Two-mode Rabi model with a Kerr term: which of two sectors lies lower

A doublet (σz = ±1, σ₊ = σ₋† = |↑⟩⟨↓|) couples to untruncated oscillators a and b. In units of a's quantum,
H = a†a + 0.75b†b + 0.25σz + 0.2a†²a² + 0.2(ab + a†b†)(σ₊ + σ₋).
E₁ is the lowest energy among the states that H connects to |0,0,↑⟩ (no quanta in a, none in b), and E₂ the same for |1,0,↓⟩. Enclose E₂ − E₁.

Bounds are rounded outwards (lower ones down, upper ones up), and pivots are rounded down. Gaps come from the printed numbers.

First sector. abσ₋ annihilates |0,0,↑⟩, and a†b†σ₋ and a†b†σ₊ alternately generate |0,0,↑⟩, |1,1,↓⟩, |2,2,↑⟩, |3,3,↓⟩, |4,4,↑⟩, …. In this chain d(n) = ⟨n|H|n⟩ and β(n) = ⟨n−1|H|n⟩², counting sites from 0.
|2j,2j,↑⟩: d(2j) = 2j + 0.75(2j) + 0.25 + 0.2(2j)(2j−1) = 0.8j² + 3.1j + 0.25, β(2j) = 0.04(2j)².
|2j+1,2j+1,↓⟩: d(2j+1) = (2j+1) + 0.75(2j+1) − 0.25 + 0.2(2j+1)(2j) = 0.8j² + 3.9j + 1.5, β(2j+1) = 0.04(2j+1)².
Thus d = 0.25, 1.5, 4.15, 6.2, 9.65, 12.5, 16.75, 20.4, … and β = 0, 0.04, 0.16, 0.36, 0.64, 1, 1.44, 1.96, ….

Second sector. abσ₊ annihilates |1,0,↓⟩, and a†b†σ₊ and a†b†σ₋ alternately generate |1,0,↓⟩, |2,1,↑⟩, |3,2,↓⟩, |4,3,↑⟩, |5,4,↓⟩, ….
|2j+1,2j,↓⟩: d(2j) = (2j+1) + 0.75(2j) − 0.25 + 0.2(2j+1)(2j) = 0.8j² + 3.9j + 0.75, β(2j) = 0.04(2j+1)(2j).
|2j+2,2j+1,↑⟩: d(2j+1) = (2j+2) + 0.75(2j+1) + 0.25 + 0.2(2j+2)(2j+1) = 0.8j² + 4.7j + 3.4, β(2j+1) = 0.04(2j+2)(2j+1).
Thus d = 0.75, 3.4, 5.45, 8.9, 11.75, 16, 19.65, 24.7, … and β = 0, 0.08, 0.24, 0.48, 0.8, 1.2, 1.68, 2.24, ….

In the first sector, ψ = (20, −3) has Σψ² = 409 and Σdψ² = 100 + 13.5 = 113.5, and the links subtract 2(60√0.04) ≥ 24, so ⟨H⟩ ≤ (113.5 − 24)/409 ≤ 0.219. For any weight q > 0, a link can lower the energy by at most qψ(n)² + (β/q)ψ(n−1)², by a completed square. So H ≥ diag R, with R(n) = d(n) − q(n) − β(n+1)/q(n+1) and q(0) = 0. In the second sector, q(2j) = 1.25(2j+1) and q(2j+1) = 1.25(2j+2) give, for n ≥ 1,
R(2j) = 0.8j² + 3.9j + 0.75 − 1.25(2j+1) − 0.032(2j+1) = 0.8j² + 1.336j − 0.532,
R(2j+1) = 0.8j² + 4.7j + 3.4 − 1.25(2j+2) − 0.032(2j+2) = 0.8j² + 2.136j + 0.836.
Beyond site 3, R(n) ≥ R(4) = 5.34 ≥ x = 0.718, so there the pivots of H − x, eliminated inwards by p(n) = d(n) − x − β(n+1)/p(n+1), are at least q(n). From q(4) = 6.25, rounding down:
p(3): 8.182 − 0.8/6.25 → 8.054
p(2): 4.732 − 0.48/8.054 → 4.672
p(1): 2.682 − 0.24/4.672 → 2.63
p(0): 0.032 − 0.08/2.63 → 0.001
All are positive, so E₂ ≥ 0.718 > 0.219 ≥ E₁.

Conversely, for E₂, ψ = (10, −1) has Σψ² = 101 and Σdψ² = 75 + 3.4 = 78.4, and the links subtract 2(10√0.08) ≥ 5.65, so ⟨H⟩ ≤ (78.4 − 5.65)/101 ≤ 0.721. For E₁, q(2j) = 1.6(2j) and q(2j+1) = 1.6(2j+1) give
R(2j) = 0.8j² + 3.1j + 0.25 − 1.6(2j) − 0.025(2j+1) = 0.8j² − 0.15j + 0.225,
R(2j+1) = 0.8j² + 3.9j + 1.5 − 1.6(2j+1) − 0.025(2j+2) = 0.8j² + 0.65j − 0.15.
Beyond site 3, R(n) ≥ R(4) = 3.125 ≥ x = 0.216, and from q(4) = 6.4:
p(3): 5.984 − 0.64/6.4 → 5.884
p(2): 3.934 − 0.36/5.884 → 3.872
p(1): 1.284 − 0.16/3.872 → 1.242
p(0): 0.034 − 0.04/1.242 → 0.001
Hence 0.499 ≤ E₂ − E₁ ≤ 0.721 − 0.216 = 0.505.

With more digits, and the two gaps' sum relative to the splitting of about 0.502:
last site kept | E₁ | E₂ | both gaps/splitting | decided | time
1 | [0.2175, 0.2188] | [0.71942, 0.72015] | 0.0040 | yes | 7 ms
2 | [0.217761, 0.217782] | [0.719566, 0.719579] | 6.8e-5 | yes | 7 ms
3 | [0.21776538, 0.21776566] | [0.71957071, 0.71957084] | 8.2e-7 | yes | 7 ms
So 0.50180505 ≤ E₂ − E₁ ≤ 0.50180546 from the last row, against 0.5 without the coupling. The last row's upper states have ⟨a†a⟩ ≈ 0.0259, ⟨b†b⟩ ≈ 0.0259 and ⟨σz⟩ ≈ 0.949, against ⟨a†a⟩ ≈ 1.01, ⟨b†b⟩ ≈ 0.0117 and ⟨σz⟩ ≈ −0.977 (uncertified).

With the couplings scaled by λ:
λ | E₂ − E₁
0.25 | [0.5001, 0.5002]
0.5 | [0.5004, 0.5005]
0.75 | [0.5010, 0.5011]
1 | [0.5018, 0.5019]
1.25 | [0.5028, 0.5029]
1.5 | [0.5040, 0.5041]
2 | [0.5071, 0.5072]